Choosing moments to bound the energy of a C₉H₉ radical with one square in the Hubbard model

The molecule is C₉H₉, with the SMILES [CH2]C1=CC(C=C)=C1C=C. Its nine carbons, numbered in that order, have one π orbital each, and the nine bonds are 1–2–3–4–5–6, 7–8–9, 2–7 and 4–7. The Hamiltonian is H = −t Σ hᵢⱼ + U Σ nᵢ↑nᵢ↓, where hᵢⱼ = Σσ (c†ᵢσ cⱼσ + h.c.) hops along a bond. Here t = 1 and U = 8, so energies are in units of t.

E₀ is the lowest energy of this finite lattice model with nine π electrons. Which of nine families of constraints raise a lower bound on it most?

Bounds are rounded outwards (lower ones down, upper ones up), and in the table of candidates, shares between 1.5% and 2% are rounded down. Unless stated otherwise, gaps and percentages come from the printed numbers.

The Hückel levels are ±2.378, ±1.326, ±1.168, ±0.470 and 0, so nine free electrons leave an open shell, with one in the orbital at 0, at a total of −10.68. With the interaction, the best determinant found gives E₀ ≤ −2.1892, and a Lanczos vector of spin 1/2 over 15,876 determinants gives E₀ ≤ −2.8700. Their difference, 0.6808, serves as the correlation energy.

A ground state chosen with total Sᶻ = ½ makes the matrix ⟨A†B⟩ positive semidefinite for A, B in any list of operators, and has ⟨A†(Σnᵢ − 9)⟩ = ⟨A†(Sᶻ − ½)⟩ = 0, so the least ⟨H⟩ under these conditions is a lower bound. The first list has 1, cᵢσ, nᵢ, nᵢ↑nᵢ↓, cᵢ↑cᵢ↓, the spins Sᵢ and their adjoints. Averaging over particle–hole conjugation leaves 306 unknown moments, and the bound is −10.6850, which up to rounding is no better than dropping the interaction. No state has the optimal moments found. They make atom 5 empty, single and double with probabilities p₀ = 0.000, p₁ = 1.000 and p₂ = 0.000, for which Cauchy–Schwarz limits √(⟨h₄₅⟩² + ⟨h₅₆⟩²) to √(8p₁)(√p₀ + √p₂) = 0.00, yet they have √(0.902² + 1.769²) = 1.99.

At atom 2 the equations of motion are
  [c₂↑, H] = −c₁↑ − c₃↑ − c₇↑ + 8n₂↓c₂↑,
  [n₂↓c₂↑, H] = 8n₂↓c₂↑ − (n₂↓c₁↑ − S⁻₂c₁↓ + c†₁↓c₂↑c₂↓) − (n₂↓c₃↑ − S⁻₂c₃↓ + c†₃↓c₂↑c₂↓) − (n₂↓c₇↑ − S⁻₂c₇↓ + c†₇↓c₂↑c₂↓).
They suggest some of these nine candidates, each taken together with adjoints, spin-rotated images and i ↔ j:
- Hubbard operators: nᵢ↓cᵢ↑ on the 9 atoms
- bond hops: c†ᵢσ cⱼσ′ on the 9 bonds
- spin-dressed electrons: Sᶻᵢcⱼ↑ + S⁻ᵢcⱼ↓ on the 9 bonds
- pair-dressed holes: c†ⱼ↓cᵢ↑cᵢ↓ on the 9 bonds
- spin twists: Sᵢ×Sⱼ on the 9 bonds
- distant spin dressings: Sᶻᵢcₖ↑ + S⁻ᵢcₖ↓ on the 10 pairs i, k two bonds apart
- distant charge dressings: nᵢcₖ↑ on the 10 pairs i, k two bonds apart
- three-site density matrices: ρ ⪰ 0 on the 12 connected triples
- stationarity conditions: ⟨[H, A†B]⟩ = 0, true of any eigenstate, for A and B of the form cᵢ↑ or nᵢ↓cᵢ↑

Each round tries every candidate left. The table gives the share of the remaining gap that it closes, and the best is kept. A row ends when its family is kept, and too large means over 3500 moments. We stop after six rounds. Figures for sets whose bounds aren't printed use unrounded values.

candidate | round 1 | round 2 | round 3 | round 4 | round 5 | round 6
Hubbard operators | 90%
bond hops | 85% | 3% | 16% | 1% | 4% | 1%
spin-dressed electrons | 0% | 60%
pair-dressed holes | 63% | 5% | 2% | 4% | 19%
spin twists | 0% | 0% | 41% | 4% | 5% | 6%
distant spin dressings | 0% | 24% | 62%
distant charge dressings | 5% | 1.5% | 1% | 2% | 2% | too large
three-site density matrices | 87% | 33% | 56% | 9%
stationarity conditions | 0% | 1% | 0.4% | 1.7% | 11% | 6%

round | added | moments | largest block | seconds for the kept set | E₀ ≥ | gap/correlation energy
1 | Hubbard operators | 414 | 18 | 0.2 | −3.6400 | 113%
2 | spin-dressed electrons | 822 | 36 | 0.9 | −3.1751 | 45%
3 | distant spin dressings | 1575 | 56 | 3.5 | −2.9865 | 17%
4 | three-site density matrices | 2379 | 56 | 15 | −2.9764 | 16%
5 | pair-dressed holes | 3045 | 74 | 22 | −2.9557 | 13%
6 | spin twists | 3132 | 74 | 22 | −2.9508 | 12%

The spin-dressed electrons work together with the Hubbard operators: they raise the bound by under 0.001 in round 1, but by 0.4649 in round 2. Once the Hubbard operators are in, the gain from three-site density matrices falls from 6.823 to 0.252. Leaving one family out of the final set multiplies its gap by 6.7 (Hubbard operators), 3.5 (spin-dressed electrons), 1.31 (distant spin dressings), 1.33 (three-site density matrices), 1.25 (pair-dressed holes) and 1.06 (spin twists).

Here are some uncertified moments of the optima found, beside the trial state's. Spin correlations are left out where the energy needn't fix them yet.

moment | round 1 | round 2 | round 6 | trial state
⟨n₁↑n₁↓⟩ | 0.020 | 0.021 | 0.022 | 0.022
⟨n₂↑n₂↓⟩ | 0.054 | 0.049 | 0.048 | 0.046
⟨n₃↑n₃↓⟩ | 0.035 | 0.034 | 0.034 | 0.032
⟨n₄↑n₄↓⟩ | 0.053 | 0.048 | 0.048 | 0.045
⟨n₅↑n₅↓⟩ | 0.042 | 0.040 | 0.039 | 0.037
⟨n₆↑n₆↓⟩ | 0.022 | 0.024 | 0.025 | 0.025
⟨n₇↑n₇↓⟩ | 0.051 | 0.048 | 0.046 | 0.043
⟨h₁₂⟩ | 0.733 | 0.691 | 0.704 | 0.703
⟨h₂₃⟩ | 0.676 | 0.587 | 0.520 | 0.490
⟨h₂₇⟩ | 0.636 | 0.535 | 0.484 | 0.461
⟨h₃₄⟩ | 0.661 | 0.620 | 0.630 | 0.613
⟨h₄₅⟩ | 0.737 | 0.599 | 0.508 | 0.449
⟨h₄₇⟩ | 0.626 | 0.571 | 0.557 | 0.529
⟨h₅₆⟩ | 0.781 | 0.795 | 0.801 | 0.829
⟨S₁·S₂⟩ | – | −0.482 | −0.484 | −0.489
⟨S₂·S₃⟩ | – | −0.410 | −0.300 | −0.298
⟨S₂·S₇⟩ | – | −0.357 | −0.258 | −0.263
⟨S₃·S₄⟩ | – | −0.441 | −0.415 | −0.425
⟨S₄·S₅⟩ | – | −0.374 | −0.262 | −0.217
⟨S₄·S₇⟩ | – | −0.393 | −0.334 | −0.332

With the multipliers checked in interval arithmetic, the families kept give −2.9508 ≤ E₀ ≤ −2.8700. For other values of U, here is the bracket with the first list and Hubbard operators, and the share of it that one more family closes.

U | 1 | 2 | 4 | 16
E₀ ≤ | −8.710 | −7.116 | −4.927 | −1.514
E₀ ≥ | −8.860 | −7.518 | −5.659 | −2.042
bond hops | 0.4% | 2% | 4% | 2%
spin-dressed electrons | 59% | 60% | 60% | 63%
pair-dressed holes | 18% | 12% | 8% | 4%
spin twists | 0% | 0% | 0% | 0%
distant spin dressings | 47% | 42% | 34% | 13%
distant charge dressings | 20% | 12% | 6% | 0.2%
three-site density matrices | 21% | 24% | 28% | 36%
stationarity conditions | 0.2% | 0.4% | 1% | 1%